Rydberg blockade on a rectified hexagonal prism, at detuning Δ = 1

Among 18 atoms, the blockaded pairs are the path 1–2–…–18, 1–3, 1–9, 1–10, 2–11, 2–14, 3–5, 4–8, 4–9, 5–7, 6–15, 6–16, 7–18, 8–18, 10–12, 11–14, 12–17, 13–15, 13–17, 16–18. No such pair may be doubly excited. In units of half the Rabi frequency, H = −Σ σˣᵢ − Δk on the allowed configurations, where k counts excited atoms and Δ = 1. Bound the lowest energy E₀.

Bounds, including those on Hψ/ψ, ⟨k⟩ and the cliques' levels, are rounded outwards (lower ones down, upper ones up). Widths come from the printed bounds.

Keeping the blockade only inside the cliques {1,9,10}, {2,11,14}, {3,4,5}, {6,15,16}, {7,8,18}, {12,13,17} enlarges the space, which can only lower the energy. Each clique is then a superatom whose drive grows as √size, with lowest level −(1 + √(1 + 4×3))/2 > −2.303, so E₀ ≥ −6×2.303 = −13.818.

Off-diagonal elements are ≤ 0, so E₀ ≥ min Hψ/ψ for any ψ > 0 (Barta). The N(k) configurations with k excitations leave at most F(k) atoms free to be excited. Take ψ = 0.77ᵏ. Then Hψ/ψ (last column) is lowest for an excited set that leaves the most free:
k | N | such a set | its free atoms | F | −k/0.77 − k − 0.77F ≥
0 | 1 | {} | {1…18} | 18 | −13.86
1 | 18 | {1} | {4…8,11…18} | 13 | −12.31
2 | 117 | {1,4} | {6,7,11…18} | 10 | −12.3
3 | 336 | {1,4,7} | {11…17} | 7 | −12.29
4 | 420 | {1,4,6,18} | {11,12,13,14} | 4 | −12.28
5 | 192 | {1,4,6,11,13} | {18} | 1 | −12.27
6 | 20 | {1,4,6,11,13,18} | {} | 0 | −13.8
So this ψ gives E₀ ≥ −13.86. From above, ψ = 0.75ᵏ weights the rows by N×0.5625ᵏ ≈ 1, 10.1, 37.0, 59.8, 42.0, 10.8, 0.634. The unrounded weights give ⟨k⟩ ≥ 3.0328, so E₀ ≤ −(1 + 2/0.75)⟨k⟩ ≤ −11.12.

Now let ψ be any function of k. Barta gives E₀ ≥ −12.32 if every ratio r(k) = ψ(k+1)/ψ(k) has F(k)r(k) ≤ 12.32 − k − k/r(k−1). Rounding each down:
  r(0) = 12.32/18 → 0.684
  r(1) = (12.32 − 1 − 1/0.684)/13 → 0.758
  r(2) = (12.32 − 2 − 2/0.758)/10 → 0.768
  r(3) = (12.32 − 3 − 3/0.768)/7 → 0.773
  r(4) = (12.32 − 4 − 4/0.773)/4 → 0.786
  r(5) = (12.32 − 5 − 5/0.786)/1 → 0.958
and finally 12.32 − 6 − 6/0.958 ≈ 0.057 ≥ 0. This is a tridiagonal eigenproblem with squared off-diagonals (k+1)F(k) = 18, 26, 30, 28, 20, 6. Rayleigh's upper bound replaces F(k) by its mean (k+1)N(k+1)/N(k), giving 18, 2²×117/18 ≈ 26.0, 3²×336/117 ≈ 25.8, 4²×420/336 ≈ 20.0, 5²×192/420 ≈ 11.4, 6²×20/192 ≈ 3.75.

Barta's and Rayleigh's bounds, each optimized separately, with parameters counted after symmetry and widths relative to the 5.2588 that driving provably gains below −6:
  ψ(k), from the two tridiagonal eigenvalues (6 parameters): [−12.3169, −11.1664], 22%
  a factor per excited atom (2 parameters): [−13.8167, −11.1245], 51%
  × a function of k (7 parameters): [−12.3169, −11.1709], 22%
  × a factor per free atom (9 parameters, 0.1 s): [−11.5036, −11.2464], 4.9%
  × second-neighbour pair factors (12 parameters): [−11.4895, −11.2533], 4.5%
  eigenvector (all 1104 configurations): [−11.2589, −11.2588]

Eigenvectors also give E₀ ≥ −10.4957 at Δ = 0.75 and −12.0934 at 1.25. By concavity in Δ, the ground state's ⟨k⟩ lies between 4(11.2588 − 10.4957) = 3.0524 and 4(12.0934 − 11.2588) = 3.3384.